CO¹³⁺ at a bond length of 0.15: from a local energy fitted at a few configurations to a proof

An electron moves around two fixed nuclei on the z axis: A, of charge 8, at z = −0.075, and B, of charge 6, at z = 0.075. Its distances are a from A and b from B. E is the ground-state energy. In atomic units, without the constant Coulomb energy between A and B,
  H = −∇²/2 + V, with V = −8/a − 6/b.
A large variational calculation gives E ≈ −70.5995 (computed), and the continuum starts at 0. The task is to prove a lower bound without a basis set.

The configurations are |a − b| ≤ 0.15 ≤ a + b. Let c = (a² + b² − 0.0225)/(2ab), the cosine of the angle between the directions to A and B. The lowest state is unique and has no nodes, so it is a function of a and b. With Δ = ∇²,
  |∇a|² = 1, |∇b|² = 1, ∇a·∇b = c, Δa = 2/a, Δb = 2/b.

The local energy of φ = exp(−S) is
  W = Hφ/φ = V + ΔS/2 − |∇S|²/2.
For any state ψ of this form, integration by parts gives ⟨ψ|H − W|ψ⟩ = ∫|∇ψ − ψ∇φ/φ|²/2 ≥ 0, so E ≥ inf W (Barta's inequality). Here S must be finite inside the region. It may have cusps, but no kink across a surface, which would add a delta function to W. It is easy to choose the coefficients that maximize the lowest W on a sample of configurations, but that proves nothing, since the optimum tends to push W down wherever it is not sampled. So minimize W numerically to find a counterexample, a simple configuration where W is lower, add it to the sample, and optimize again. The coefficients are rounded one at a time, optimizing the rest again. Rounding can lower W a little. The final bound is a round number just below inf W, and its gap to E comes from the printed numbers. Where W can diverge, the constraint is that its leading coefficient is not negative. Limits are for ε → 0⁺.

Take S = αa + βb + γ ln(0.65 − a + b) + δ ln(0.1 + a + b) + η ln(0.2 − a + b), for which
  ∂S/∂a = α + δ/(0.1 + a + b) − η/(0.2 − a + b) − γ/(0.65 − a + b),
  ∂S/∂b = β + δ/(0.1 + a + b) + η/(0.2 − a + b) + γ/(0.65 − a + b),
  ΔS = 2α/a + 2β/b + 2δ/(a(0.1 + a + b)) + 2δ/(b(0.1 + a + b)) − 2δ/(0.1 + a + b)² − 2δc/(0.1 + a + b)² − 2η/(a(0.2 − a + b)) + 2η/(b(0.2 − a + b)) − 2η/(0.2 − a + b)² + 2ηc/(0.2 − a + b)² − 2γ/(a(0.65 − a + b)) + 2γ/(b(0.65 − a + b)) − 2γ/(0.65 − a + b)² + 2γc/(0.65 − a + b)².
The last three terms of S were picked by scanning about 30 simple ones, with constants sized from the variational wave function. That scan already optimized S over all configurations, and proved E ≥ −71.13 with
  S = 15.84a − 4.022b + 5.99 ln(0.65 − a + b) − 0.138 ln(0.1 + a + b) − 0.07 ln(0.2 − a + b).
Here the coefficients are found again from a sample, and the known optimum's gap to E sets how finely to round, and when to stop.

Begin with a sample of typical configurations, drawn at random from the variational wave function and moved to the nearest points of a coarse grid:
  a = 0.25, b = 0.3 (on the side of A): W ≈ −52 + 4α + 3.3333β − 1.2245γ + 6.8639δ − 4.8η − (0.70711α + 0.61283β − 0.13469γ + 2.0307δ − 0.37712η)² − (0.35277β + 0.50395γ + 0.54272δ + 1.4111η)²
  a = 0.225, b = 0.125 (on the side of B): W ≈ −83.556 + 4.4444α + 8β + 5.73γ + 18.875δ + 13.333η − (0.70711α + 0.54997β − 0.2857γ + 2.7935δ − 1.5713η)² − (0.44444β + 0.80808γ + 0.98765δ + 4.4444η)²
  a = 0.15, b = 0.1 (on the side of B): W ≈ −113.33 + 6.6667α + 10β + 3.7037γ + 36.735δ − 7.4074η − (0.70711α + 0.2357β − 0.78567γ + 2.6937δ − 3.1427η)² − (0.66667β + 1.1111γ + 1.9048δ + 4.4444η)²
  a = 0.1, b = 0.25 (on the axis, on the side of A): W ≈ −104 + 10α + 4β − 7.5γ + 21.235δ − 17.143η − (0.70711α + 0.70711β + 3.1427δ)²
  a = 0.025, b = 0.125 (between A and B, on the side of A): W ≈ −368 + 40α + 8β − 46.222γ + 192δ − 128.89η − (0.70711α − 0.70711β − 1.8856γ − 4.714η)²
  a = 0.175, b = 0.075 (on the side of B): W ≈ −125.714 + 5.71429α + 13.3333β + 12.2786γ + 41.9825δ + 28.5714η − (0.707107α + 0.370389β − 0.612214γ + 3.07856δ − 3.36718η)² − (0.602339β + 1.09516γ + 1.72097δ + 6.02339η)²

Round 1. The best coefficients for the sample are about η = −4, δ = 1.41, γ = 49.11, β = −55.524 and α = 56.793, and the lowest W in it is then −56.37. That is above the computed E, so W must be lower somewhere else.
A counterexample is a = 0.15 + ε, b = ε (at B), where
  εW → β + 2γ + 4δ + 20η − 6.
With these coefficients that is −38, so W → −∞. Add it to the sample.

Round 2. The best coefficients for the sample are about η = −0.03, δ = −0.175, γ = 5.12, β = −2.94 and α = 14.917, and the lowest W in it is then −70.93.
A counterexample is a = ε, b = 0.15 + ε (at A), where
  εW → α − 5γ/4 + 4δ − 20η/7 − 8.
With these coefficients that is −0.097, so W → −∞. Add it to the sample.

Round 3. The best coefficients for the sample are about η = −0.071, δ = −0.145, γ = 6.04, β = −4.08 and α = 15.928, and the lowest W in it is then −70.97.
A counterexample is a = 0.09, b = 0.06 (between A and B, on the side of B), where
  W ≈ −188.889 + 11.1111α + 16.6667β + 3.75766γ + 111.111δ − 36.5244η − (0.707107α − 0.707107β − 2.28099γ − 8.3189η)².
With these coefficients that is −71.66. Add it to the sample.

Round 4. The best coefficients for the sample are about η = −0.099, δ = −0.124, γ = 6.67, β = −4.86 and α = 16.617, and the lowest W in it is then −71.02.
A counterexample is a = 0.05, b = 0.1 (between A and B, on the side of A), where
  W ≈ −220 + 20α + 10β − 18.367γ + 120δ − 72η − (0.70711α − 0.70711β − 2.0203γ − 5.6569η)².
With these coefficients that is −71.68. Add it to the sample.

Round 5. The best coefficients for the sample are about η = −0.087, δ = −0.13, γ = 6.39, β = −4.52 and α = 16.311, and the lowest W in it is then −71.03.
A counterexample is a = 0.2, b = 0.05 (on the axis, on the side of B), where
  W ≈ −160 + 5α + 20β + 30γ + 55.1δ + 300η − (0.7071α + 0.7071β + 4.041δ)².
With these coefficients that is −71.44. Add it to the sample.

Round 6. The best coefficients for the sample are about η = −0.085, δ = −0.13, γ = 6.38, β = −4.51 and α = 16.302, and the lowest W in it is then −71.05.
A counterexample is a = 0.13, b = 0.13 (in the midplane), where
  W ≈ −107.7 + 7.692α + 7.692β − 1.576γ + 32.44δ − 16.64η − (0.7071α + 0.2364β − 0.7242γ + 2.621δ − 2.354η)² − (0.6664β + 1.025γ + 1.851δ + 3.332η)².
With these coefficients that is −71.40. Add it to the sample.

Round 7. The best coefficients for the sample are about η = −0.069, δ = −0.138, γ = 5.99, β = −4.037 and α = 15.875, and the lowest W in it is then −71.07.
A counterexample is a = 0.2, b = 0.17 (on the side of B), where
  W ≈ −75.294 + 5α + 5.8824β + 0.5968γ + 15.538δ − 5.8009η − (0.70711α + 0.4825β − 0.36227γ + 2.5311δ − 1.3212η)² − (0.51691β + 0.83373γ + 1.0998δ + 3.0407η)².
With these coefficients that is −71.23. Add it to the sample.

Round 8. The best coefficients for the sample are about η = −0.068, δ = −0.132, γ = 5.95, β = −4 and α = 15.772, and the lowest W in it is then −71.10.
A counterexample is a = 0.05, b = 0.2 (on the axis, on the side of A), where
  W ≈ −190 + 20α + 5β − 18.75γ + 55.1δ − 42.86η − (0.7071α + 0.7071β + 4.041δ)².
With these coefficients that is −71.18. Add it to the sample.

Round 9. The best coefficients for the sample are about η = −0.065, δ = −0.134, γ = 5.88, β = −3.916 and α = 15.704, and the lowest W in it is then −71.09.
No configuration is much lower now. With S = 15.704a − 3.916b + 5.88 ln(0.65 − a + b) − 0.134 ln(0.1 + a + b) − 0.065 ln(0.2 − a + b), the inequality W ≥ −71.16, with its denominators cleared, was verified rigorously for all configurations by Bernstein subdivision. That proves E ≥ −71.16, which leaves a gap of 0.56 to the computed E. This bound is worse than the −71.13 that the scan had already proved. Without rounding, the lowest W in the sample could reach −71.09 (computed). So no coefficients can give more than about that, and the rest of the gap needs more terms.